Driven Jaynes–Cummings model with a Stark term and a Kerr term: lowest level of a sector

A doublet (σz = ±1, σ₊ = σ₋† = |↑⟩⟨↓|) couples to an untruncated oscillator a. In units of a's quantum,
H = a†a + 0.25σz − 0.1σz a†a + 0.2a†²a² + 0.2(aσ₊ + a†σ₋) + 0.25(σ₊ + σ₋).
Enclose the lowest energy E among the states that H connects to |0,↓⟩ (no quanta).

Bounds are rounded outwards (lower ones down, upper ones up). Gaps, misses and percentage errors come from the printed numbers.

aσ₊ annihilates |0,↓⟩, and σ₊ and a†σ₋ alternately generate |0,↓⟩, |0,↑⟩, |1,↓⟩, |1,↑⟩, |2,↓⟩, …. In this chain d(n) = ⟨n|H|n⟩ and β(n) = ⟨n−1|H|n⟩², counting sites from 0.
|j,↓⟩: d(2j) = j − 0.25 + 0.1j + 0.2j(j−1) = 0.2j² + 0.9j − 0.25, β(2j) = 0.04j.
|j,↑⟩: d(2j+1) = j + 0.25 − 0.1j + 0.2j(j−1) = 0.2j² + 0.7j + 0.25, β(2j+1) = 0.0625.
Thus d = −0.25, 0.25, 0.85, 1.15, 2.35, 2.45, 4.25, 4.15, … and β = 0, 0.0625, 0.04, 0.0625, 0.08, 0.0625, 0.12, 0.0625, ….

For any weight q > 0, a link can lower the energy by at most qψ(n)² + (β/q)ψ(n−1)², by a completed square. So H ≥ diag R, with R(n) = d(n) − q(n) − β(n+1)/q(n+1) and q(0) = 0. The weights q(2j) = 0.5j and q(2j+1) = 0.5 give
R(2j) = 0.2j² + 0.9j − 0.25 − 0.5j − 0.125 = 0.2j² + 0.4j − 0.375,
R(2j+1) = 0.2j² + 0.7j + 0.25 − 0.5 − 0.08 = 0.2j² + 0.7j − 0.33.
So R = −0.375, −0.33, 0.225, 0.57, 1.225, … and E ≥ R(0) = −0.375.

Now keep sites 0 to 3 exact. For the tail, q(2j) = j and q(2j+1) = 1 give
R(2j) = 0.2j² + 0.9j − 0.25 − j − 0.0625 = 0.2j² − 0.1j − 0.3125,
R(2j+1) = 0.2j² + 0.7j + 0.25 − 1 − 0.04 = 0.2j² + 0.7j − 0.79.
Beyond site 3, R(n) ≥ R(4) = 0.2875 ≥ x = −0.3589, so there the pivots of H − x, eliminated inwards by p(n) = d(n) − x − β(n+1)/p(n+1), are at least q(n). From q(4) = 2, rounding down:
p(3): 1.5089 − 0.08/2 → 1.4689
p(2): 1.2089 − 0.0625/1.4689 → 1.1663
p(1): 0.6089 − 0.04/1.1663 → 0.5746
p(0): 0.1089 − 0.0625/0.5746 → 0.0001
All are positive, so E ≥ −0.3589. The state ψ = (50, −22, 4, −1) has Σψ² = 3001 and Σdψ² = −625 + 121 + 13.6 + 1.15 = −489.25, and the links subtract 2(1100√0.0625 + 88√0.04 + 4√0.0625) ≥ 587.2, so ⟨H⟩ ≤ (−489.25 − 587.2)/3001 ≤ −0.3586.

The coupling lowers the level by S = d(0) − E ≈ 0.109. Each row is a separate certificate, whose pivots keep more digits than the worked ones.
last site kept | lower (pivots) | upper (chain cut there) | gap/S | time
1 | −0.3598 | −0.3535 | 0.058 | 3 ms
2 | −0.35889 | −0.35860 | 0.0027 | 2 ms
3 | −0.3587916 | −0.3587862 | 5.0e-5 | 4 ms
4 | −0.358790220 | −0.358790126 | 8.6e-7 | 5 ms

The bound −0.375 misses by 15% of S, of which 62% is ⟨R⟩ − R(0) and 38% the dropped squares. Uncertified, ⟨a†a⟩ ≈ 0.00479 and ⟨σz⟩ ≈ −0.683.

Second-order perturbation theory about site 0 gives −0.25 − 0.0625/0.5 ≈ −0.3750, which is too low by 15% of S. Fourth order adds (0.0625/0.5²)(0.0625/0.5 − 0.04/1.1) ≈ 0.0222, and the sum, −0.3528, is too high by 5.5% of S.

With the couplings scaled by λ, new round weights, and the miss and S taken from each row's upper bound:
λ | bound from the least R | E | its miss/S
0.25 | −0.28125 | [−0.25773, −0.25772] | 305%
0.5 | −0.28125 | [−0.27999, −0.27998] | 4.2%
1.5 | −0.47500 | [−0.46810, −0.46809] | 3.2%
2 | −0.6500 | [−0.5961, −0.5960] | 16%
3 | −0.9750 | [−0.8866, −0.8865] | 14%